Density-matrix conditions for a C₁₁H₁₁ cation with one square in the Hubbard model

The neutral parent is C₁₁H₁₁, with the SMILES [CH2]C1=CC(=C)C1=C(C=C)C=C. Its 11 carbons, numbered in that order, have one π orbital each, and the 11 bonds are 1–2–3–4–5, 6–7–8–9, 10–11, 2–6, 4–6 and 7–10. The Hamiltonian is H = −t Σ hᵢⱼ + U Σ nᵢ↑nᵢ↓, where hᵢⱼ = Σσ (c†ᵢσ cⱼσ + h.c.) hops along a bond. Here t = 1 and U = 2, so energies are in units of t.

We bound E₀, the lowest energy of this finite lattice model with 10 π electrons and any spin, by minimizing ⟨H⟩ under conditions that every two-electron density matrix obeys. The dual solutions are verified in interval arithmetic.

Bounds are rounded outwards (lower ones down, upper ones up). Gaps, gains and their percentages come from the printed numbers.

The Hückel levels are ±2.414, ±1.732, ±1 (twice), ±0.414 and 0, so 10 free electrons close a shell below a gap of 0.414. The best determinant found, with Sᶻ = 1, gives E₀ ≤ −8.601 and a Lanczos vector of spin 0 over 213,444 determinants gives E₀ ≤ −9.370, a correlation energy of 0.769.

Averaged over spin rotations and the four permutations of the atoms that preserve H, the one- and two-electron density matrices have 1345 distinct entries, which fix ⟨H⟩ and are tied by ⟨Σnᵢ⟩ = 10 and ⟨c†c(Σnᵢ − 10)⟩ = 0. Condition D asks for ⟨A†A⟩ ≥ 0 for every combination A of products cc, which gives blocks of 66 singlet and 55 triplet pairs. Alone, it lets all 45 electron pairs take the ground state of two electrons with the one-body terms divided by 9. That energy is at least −0.4785 for a singlet and −0.4607 for a triplet, so E₀ ≥ 45×(−0.4785) = −21.5325. This puts 8.52 electrons in one orbital.

Q does the same for c†c†, and G for c†c less a constant, with 121 charge and 121 spin operators. T1 and T2 ask for ⟨A†A + AA†⟩ ≥ 0 with A made of ccc or of c†cc, in which three-electron terms cancel. Here their terms lie on at most two atoms or on one of the 15 connected triples. Symmetry splits the blocks further.

conditions | largest block | seconds | E₀ ≥ | gap/correlation energy
DQ | 34 | 2.9 | −10.914 | 201%
DG | 57 | 6.9 | −9.643 | 36%
DQG | 57 | 8.1 | −9.583 | 28%
DQG + T1 | 65 | 9.4 | −9.534 | 21%
DQG + T2 terms within a bond | 57 | 7.7 | −9.583 | 28%
DQG + T2 terms on any two atoms | 157 | 12 | −9.535 | 21%
DQG + T1 + T2 | 202 | 21 | −9.473 | 13%

The optima found violate the missing conditions by these lowest eigenvalues, for A with a unit vector of coefficients over distinct products of spin orbitals.

optimum | Q (singlet, triplet) | G (charge, spin) | T1 (spin ½, 3/2) | T2 (spin ½, 3/2)
D | −3.8, −3.8 | −11, −34 | −3.3, −2.8 | −21, −21
DQ | imposed | −0.34, −0.34 | −0.060, −0.034 | −0.39, −0.33
DG | −0.088, −0.010 | imposed | −0.039, −0.0049 | −0.045, −0.011
DQG | imposed | imposed | −0.010, −0.0041 | −0.019, −0.011
DQG + T1 | imposed | imposed | imposed | −0.014, −0.0088

A most violated T2 operator at the DQG optimum has 2%, 86% and 12% of its weight on one, two and three atoms. Of the 0.110 that T1 and T2 gain together, T1 alone brings 45% and T2 within bonds 0%. Taking one block out of DQG lowers its unrounded bound by 0.190 for G's spin block, 0.120 for D's singlets, 0.057 for Q's singlets, 0.040 for G's charge block and 0.008 for D's triplets, and by under 0.001 for Q's triplets. Some of the uncertified optimal moments compare with the symmetry-averaged trial state's as follows.

moment | DQ | DQG | all five | trial state
⟨n₁⟩ | 0.841 | 0.835 | 0.817 | 0.771
⟨n₂⟩ | 0.908 | 0.920 | 0.915 | 0.903
⟨n₃⟩ | 0.820 | 0.818 | 0.810 | 0.751
⟨n₆⟩ | 0.938 | 0.938 | 0.952 | 0.999
⟨n₇⟩ | 0.924 | 0.922 | 0.931 | 0.961
⟨n₁↑n₁↓⟩ | 0.023 | 0.063 | 0.068 | 0.066
⟨n₂↑n₂↓⟩ | 0.060 | 0.135 | 0.147 | 0.151
⟨n₃↑n₃↓⟩ | 0.017 | 0.058 | 0.067 | 0.074
⟨n₆↑n₆↓⟩ | 0.062 | 0.124 | 0.143 | 0.179
⟨n₇↑n₇↓⟩ | 0.058 | 0.132 | 0.152 | 0.171
⟨h₁₂⟩ | 1.384 | 1.344 | 1.369 | 1.397
⟨h₂₃⟩ | 0.904 | 0.906 | 0.906 | 0.932
⟨h₂₆⟩ | 0.675 | 0.733 | 0.733 | 0.694
⟨h₆₇⟩ | 1.229 | 1.163 | 1.227 | 1.330
⟨h₇₈⟩ | 0.809 | 0.889 | 0.870 | 0.818
⟨S₁·S₂⟩ | −0.654 | −0.313 | −0.300 | −0.288
⟨S₂·S₃⟩ | −0.281 | −0.131 | −0.119 | −0.100
⟨S₂·S₆⟩ | −0.158 | −0.091 | −0.083 | −0.064
⟨S₆·S₇⟩ | −0.528 | −0.220 | −0.242 | −0.272
natural occupation 4 | 1.926 | 1.881 | 1.888 | 1.897
natural occupation 5 | 1.636 | 1.516 | 1.593 | 1.827
natural occupation 6 | 0.305 | 0.388 | 0.332 | 0.139
natural occupation 7 | 0.074 | 0.152 | 0.137 | 0.113

As U varies, the first three rungs give these lower bounds.

U | best determinant | trial spin | E₀ ≤ | DQ | DG | DQG | last gap/correlation energy
−4 | −24.972 | 0 | −26.040 | −180.916 | −26.513 | −26.447 | 38%
1 | −10.797 | 0 | −11.023 | −11.656 | −11.082 | −11.070 | 21%
2 | −8.601 | 0 | −9.370 | −10.914 | −9.643 | −9.583 | 28%
4 | −5.837 | 0 | −7.137 | −10.142 | −7.991 | −7.856 | 55%
8 | −3.772 | 1 | −5.098 | −9.453 | −6.705 | −6.422 | 100%
16 | −2.889 | 1 | −3.757 | −8.949 | −6.053 | −5.590 | 211%